Quantum Max Cut on a graph with 7 vertices and 11 edges

On 7 qubits, hᵢⱼ = (1 − SWAPᵢⱼ)/2 projects on a singlet. Bound the top eigenvalue λ of Σ hᵢⱼ over the 11 edges 1–2, 2–3, 2–4, 2–5, 2–6, 3–4, 4–5, 4–7, 5–6, 5–7, 6–7.

Bounds are rounded outwards (lower ones down, upper ones up). Percentages come from the printed bounds, and the share of λ that the matching achieves is rounded down.

Any state's score bounds λ from below. A maximum cut, {1,3,5,7} | {2,4,6}, misses 2–4, 2–6, 5–7, and scores 8/2 as a product state. Singlets on the matching 2–6, 3–4, 5–7 leave 1/4 on the other edges, and score 3 + 8/4 = 5.

From above, a star of d edges has Σh ≤ (d+1)/2, so the positive parts of 2⟨h⟩ − 1 form a fractional matching. Its dual, yᵢ + yⱼ ≥ 1 with y = 1 on {2,4} and 1/2 on {5,6,7} (0 elsewhere), gives λ ≤ (11 + 3.5)/2 = 7.25.

Squares of Hermitian operators are nonnegative, and expand by h² = h and {hᵢⱼ, hᵢₖ} = (hᵢⱼ + hᵢₖ − hⱼₖ)/2.
  (6 − 3h₁₂ − 2(h₂₃ + h₂₅ + h₂₆) − h₂₄)² = 36 − 16.5h₁₂ − 12(h₂₃ + h₂₅ + h₂₆) − 6.5h₂₄ − 3(h₁₃ + h₁₅ + h₁₆) − 1.5h₁₄ − (h₃₄ + h₄₅ + h₄₆) − 2(h₃₅ + h₃₆ + h₅₆), weight 52
  (9 − 2h₂₄ − 4(h₃₄ + h₄₇) − 5h₄₅)² = 81 − 19h₂₄ − 34(h₃₄ + h₄₇) − 40h₄₅ − 4(h₂₃ + h₂₇) − 5h₂₅ − 10(h₃₅ + h₅₇) − 8h₃₇, weight 19
  (9 − 4h₂₆ − 5h₅₆ − 6h₆₇)² = 81 − 34h₂₆ − 40h₅₆ − 45h₆₇ − 10h₂₅ − 12h₂₇ − 15h₅₇, weight 4
  (7 − 4h₄₇ − 3h₅₇ − 5h₆₇)² = 49 − 24h₄₇ − 19.5h₅₇ − 27.5h₆₇ − 6h₄₅ − 10h₄₆ − 7.5h₅₆, weight 9
  (3 − 2(h₂₃ + h₂₄ + h₃₄))² = 9 − 6(h₂₃ + h₂₄ + h₃₄), weight 27
  (3 − 2(h₂₅ + h₂₆ + h₅₆))² = 9 − 6(h₂₅ + h₂₆ + h₅₆), weight 17
  (3 − 2(h₅₆ + h₅₇ + h₆₇))² = 9 − 6(h₅₆ + h₅₇ + h₆₇), weight 72
The weighted sum is ≥ 0, with constant 52×36 + 19×81 + 4×81 + 9×49 + 27×9 + 17×9 + 72×9 = 5220. Dropping non-edges, each coefficient of −h should reach 862:
  1–2: 52×16.5 = 858, short by 4
  2–3: 52×12 + 19×4 + 27×6 = 862
  2–4: 52×6.5 + 19×19 + 27×6 = 861, short by 1
  2–5: 52×12 + 19×5 + 4×10 + 17×6 = 861, short by 1
  2–6: 52×12 + 4×34 + 17×6 = 862
  3–4: 52×1 + 19×34 + 27×6 = 860, short by 2
  4–5: 52×1 + 19×40 + 9×6 = 866
  4–7: 19×34 + 9×24 = 862
  5–6: 52×2 + 4×40 + 9×7.5 + 17×6 + 72×6 = 865.5
  5–7: 19×10 + 4×15 + 9×19.5 + 72×6 = 857.5, short by 4.5
  6–7: 4×45 + 9×27.5 + 72×6 = 859.5, short by 2.5
Since h ≤ 1, λ ≤ (5220 + 15)/862 < 6.0731.

Diagonalization certifies 5.70842 ≤ λ ≤ 5.70843. Measured from the lower end, the stars are 27% off and these squares 6.4%. At level k of a hierarchy, a semidefinite program finds the best sum of squares of degree-k polynomials in Paulis or swaps:
  Pauli level 1 (21 moments): λ ≤ 7.5043, 31% off
  swap level 1 (126 moments): λ ≤ 5.7580, 0.87% off
  Pauli level 2 (126 moments): λ ≤ 5.7191, 0.19% off
  swap level 2 (231 moments, 2 s): λ ≤ 5.70843, <0.001% off

Uncertified ⟨h⟩ at swap level 1 (in brackets, the top eigenstate): 0.74 (0.75) on 1–2, 0.51 (0.54) on 2–3, 0.22 (0.21) on 2–4, 0.47 (0.49) on 2–5, 0.46 (0.38) on 2–6, 0.67 (0.64) on 3–4, 0.66 (0.70) on 4–5, 0.54 (0.51) on 4–7, 0.44 (0.45) on 5–6, 0.22 (0.18) on 5–7, 0.82 (0.86) on 6–7.

Total spin 7/2 scores 0. For each lower total spin S, the top eigenvalue, and its bound from swap level 1 with ⟨hS²⟩ = S(S+1)⟨h⟩ imposed:
  S = 5/2, irrep [6,1], dimension 7 − 1 = 6: 3.146; bound 3.146
  S = 3/2, irrep [5,2], dimension 21 − 7 = 14: 5.033; bound 5.040
  S = 1/2, irrep [4,3], dimension 35 − 21 = 14: 5.708; bound 5.751
Only S = 1/2 has a bound reaching λ.

By the printed squares alone, the matching achieves 5/6.0731 ≥ 82.3% of λ.